Bounds from closed walks for the Hubbard model on a two-dimensional net with four-rings, hexagons and four sites per cell at n = 1

Spin-½ electrons move on an infinite two-dimensional lattice with sites A, B, C and D in each cell. Each cell's bonds, with the far end's cell offset in brackets, are of three types:
  α: A–C
  β: A–D, B–C(1,0), C–B(0,1), A–D(1,1)
  γ: B–D, D–B(1,1)
Coordination numbers are 3 for A and C, and 4 for B and D.

  H = −Σ_bonds t T_ij + Σ_sites U d_i,

with T_ij = Σ_σ (c†_iσ c_jσ + h.c.), n_i = n_i↑ + n_i↓ and d_i = n_i↑ n_i↓. Here t = 1 and U = 4. There is n = 1 electron per site, and e is the ground-state energy per site. What do closed walks prove about e and ⟨d⟩?

Bounds are rounded outwards (lower ones down, upper ones up). Gaps come from the printed bounds.

The Langer–Mattis bound. The lattice is bipartite, with A and B on one side and C and D on the other, so averaging over particle–hole conjugation makes every ⟨n_iσ⟩ = ½. Then b_iσ = (2n_i,−σ − 1)c_iσ has {b, b†} = 1 and ⟨{c, b†}⟩ = 0, so c and b obey Pauli's principle as two orbitals would. Since d = (c†b + b†c)/4 + n_σ/2, H is quadratic in them apart from U/4 per site, and a level ε of the hopping matrix gives the block [[ε, 0.5], [0.5, 0]] for each spin. Filling the negative levels gives
  e ≥ 1 − avg √(ε² + 1),
where avg is the mean over that matrix's spectrum. The Fermi sea in a staggered magnetic field ±Δ has ⟨d_i⟩ = ¼ − m_i², m_i being its staggered shift of ⟨n_i↑⟩. With |U|m² ≥ 2Δm − Δ²/|U|,
  e ≤ 1 + Δ²/4 − avg √(ε² + Δ²).

At wave vector k the levels solve ε⁴ − (7 + 6 cos(k₁ + k₂))ε² + 8 − 6 cos k₁ − 2 cos k₂ + 10 cos(k₁ + k₂) − 6 cos(2k₁ + k₂) + 2 cos(2k₁ + 2k₂) − 2 cos(3k₁ + 2k₂) = 0. Let w count the walks of j steps to each site. Then Σw², averaged over the start, is M_2j = avg ε^2j.
  From A (and likewise C), by j:
    1: 1 on C, D, D(1,1). Σw² = 3.
    2: 3 on A; 2 on B(1,1); 1 on A(−1,−1), B(−1,0), B, B(0,1), A(1,1), B(2,2). Σw² = 19.
    3: 7 on D, D(1,1); 5 on C; 3 on C(1,0), C(2,1); 2 on C(−1,−1), D(−1,−1), D(−1,0), C(1,1), D(2,2); 1 on D(−2,−1), C(0,−1), D(0,1), C(3,2). Σw² = 165.
    4: 20 on B(1,1); 19 on A; 13 on B, B(2,2); 11 on A(−1,−1), A(1,1); 10 on B(−1,0), B(0,1); 3 on A(−2,−1), B(−2,−1), B(−1,−1), A(−1,0), A(1,0), B(1,2), A(2,1), B(3,3); 2 on A(−2,−2), A(2,2); 1 on A(−3,−2), A(0,−1), A(0,1), A(3,2). Σw² = 1625.
    5: 63 on D, D(1,1); 39 on C; 36 on C(1,0), C(2,1); 29 on D(−1,−1), D(2,2); 26 on D(−1,0); 24 on C(−1,−1), C(1,1); 17 on 4 sites; 6 on D(2,1); 5 on 4 sites; 4 on 4 sites; 3 on 4 sites; 1 on 4 sites. Σw² = 16957.
  From B (and likewise D), by j:
    1: 1 on D(−1,−1), C(0,−1), D, C(1,0). Σw² = 4.
    2: 4 on B; 2 on A(−1,−1), B(−1,−1), B(1,1); 1 on A(−2,−2), A(0,−1), A, A(1,0). Σw² = 32.
    3: 9 on D(−1,−1), D; 7 on C(0,−1), C(1,0); 3 on D(−2,−2), D(1,1); 2 on C(−1,−2), C(−1,−1), D(1,0), C(2,1); 1 on C(−2,−2), D(0,−1), C, D(2,1). Σw² = 298.
    4: 32 on B; 21 on B(−1,−1), B(1,1); 20 on A(−1,−1); 13 on A(−2,−2), A; 10 on A(0,−1), A(1,0); 5 on B(−2,−2), B(2,2); 3 on A(−3,−3), B(−2,−1), A(−1,−2), B(−1,0), B(1,0), A(1,1), A(2,1), B(2,1); 1 on B(−3,−2), B(0,−1), B(0,1), B(3,2). Σw² = 2970.
    5: 86 on D(−1,−1), D; 63 on C(0,−1), C(1,0); 42 on D(−2,−2), D(1,1); 29 on C(−1,−2), C(2,1); 26 on C(−1,−1), D(1,0); 17 on 4 sites; 8 on D(−3,−3), D(2,2); 6 on D(−2,−1), C(2,0); 5 on C(−2,−3), C(3,2); 4 on 8 sites; 1 on 4 sites. Σw² = 30830.
Carried on to j = 6, this gives M_2 = (2 × 3 + 2 × 4)/4 = 3.5, M_4 = (2 × 19 + 2 × 32)/4 = 25.5, M_6 = (2 × 165 + 2 × 298)/4 = 231.5, M_8 = (2 × 1625 + 2 × 2970)/4 = 2297.5, M_10 = 23893.5 and M_12 = 256063.5.

In x = ε², the square root has negative even derivatives and positive odd ones. So Gauss's quadrature overestimates its mean, and Radau's, with an extra node at x = 0, underestimates it.
  One Gauss node, at M_2: e ≥ 1 − √(3.5 + 1) ≥ −1.1214.
  One Radau node, at M_4/M_2 = 51/7 with weight M_2²/M_4 = 49/102, and Δ = 1.5: 1 + 0.5625 − (53/102) × 1.5 − (49/102)√(51/7 + 2.25) gives e ≤ −0.7003.
More nodes are zeros of the orthogonal polynomials P_(j+1) = εP_j − a_j P_(j−1), with a_j = 3.5, 53/14, 1280/371, 11137/4240, 443981/127280, ≈3.4366. Numbers marked ≈ are rounded from exact fractions, which the later steps use. An equation with ≈ has rounded coefficients, and the nodes solve the exact one. Each sum is of weight × square root, and its bound is certified from unrounded values.
  Gauss, to M_6: 53x² − 569x + 640 = 0 at 1.27657 and 9.45927; 0.72828 × 1.50883 + 0.27172 × 3.23408 ≈ 1.97761, so e ≥ −0.9777.
  Radau, to M_8, Δ = 1.4: 80x² − 1069x + 2497 = 0 at 3.01702 and 10.34548; 0.31858 × 1.40000 + 0.48436 × 2.23092 + 0.19706 × 3.50792 ≈ 2.21785, so e ≤ −0.7278.
  Gauss, to M_10: 3182x³ − 53619x² + 218481x − 134032 = 0 at 0.74297, 5.19538 and 10.91237; 0.57018 × 1.32022 + 0.28231 × 2.48905 + 0.14751 × 3.45143 ≈ 1.96457, so e ≥ −0.9646.
  Radau, to M_12, Δ = 1.38: x³ − 20.287x² + 114.58x − 149.39 ≈ 0 at 1.86026, 7.07217 and 11.35484; 0.22875 × 1.38000 + 0.46356 × 1.94027 + 0.19990 × 2.99609 + 0.10779 × 3.64132 ≈ 2.20652, so e ≤ −0.7304.
Walks of 16 steps give −0.9619 ≤ e ≤ −0.7307, and of 24 or 32 steps give −0.9612 ≤ e ≤ −0.7308, in <0.1 s. By Radau's rule the lower formula is at most −0.9611.

Anderson's bound instead spreads one cell of H − μN over equivalent terms of an operator h on the sites A00 C00 D00 A11 B11 D11, numbered from 1, and takes its lowest level over all particle numbers. Sites are named by position, so B10 is site B of cell (1,0). The best weights, at μ = 2, round to
  h = −T_12 − 1.76 T_13 − 1.97 T_16 − 0.27 T_46 − 0.89 T_35 − 1.11 T_56 + 8.49 d_1 − 0.26 d_2 − 0.23 d_4 + 1.91 d_3 + 2.31 d_5 + 3.78 d_6 − 4.25 n_1 + 0.13 n_2 + 0.12 n_4 − 0.95 n_3 − 1.16 n_5 − 1.89 n_6.
With 0, 1, 2, … electrons the lowest levels are about 0.00, −6.09, −10.13, −11.30, −12.21, −12.388, −12.383, −12.379, −12.20, −11.28, −10.12, −6.09, 0.00. The proved minimum gives e ≥ [−12.3883 + 2 × 4]/4 ≥ −1.0971. A separate certificate, not shown, has less rounded coefficients, and its own minimum over all particle numbers gives −1.0958.
Below, U varies, and the best bounds' gap is relative to |upper bound|.
U | Langer–Mattis | cluster | upper bound | gap
1 | −1.3727 | −1.6302 | −1.3278 | 3.4%
2 | −1.2055 | −1.4281 | −1.0891 | 11%
4 | −0.9612 | −1.0958 | −0.7308 | 32%
8 | −0.6673 | −0.6886 | −0.4142 | 61%
16 | −0.3981 | −0.3705 | −0.2155 | 72%
The cluster is better at U = 16. At large U the two formulas tend to −7/|U| and −3.5/|U|.

Thus, at U = 4, −0.9612 ≤ e ≤ −0.7308. The lower bound comes from walks of 32 steps, by a separate certificate that is not shown. Since e is concave in U with slope ⟨d⟩, the chord to U = 16 gives ⟨d⟩ ≥ (−0.3705 + 0.7308)/12 ≥ 0.030, and that to U = 1 gives ⟨d⟩ ≤ (−0.7308 + 1.3727)/3 ≤ 0.214. Uncertified, the lower formula's slope is 0.100, and a mean-field state with about the energy of the upper bound has 0.131.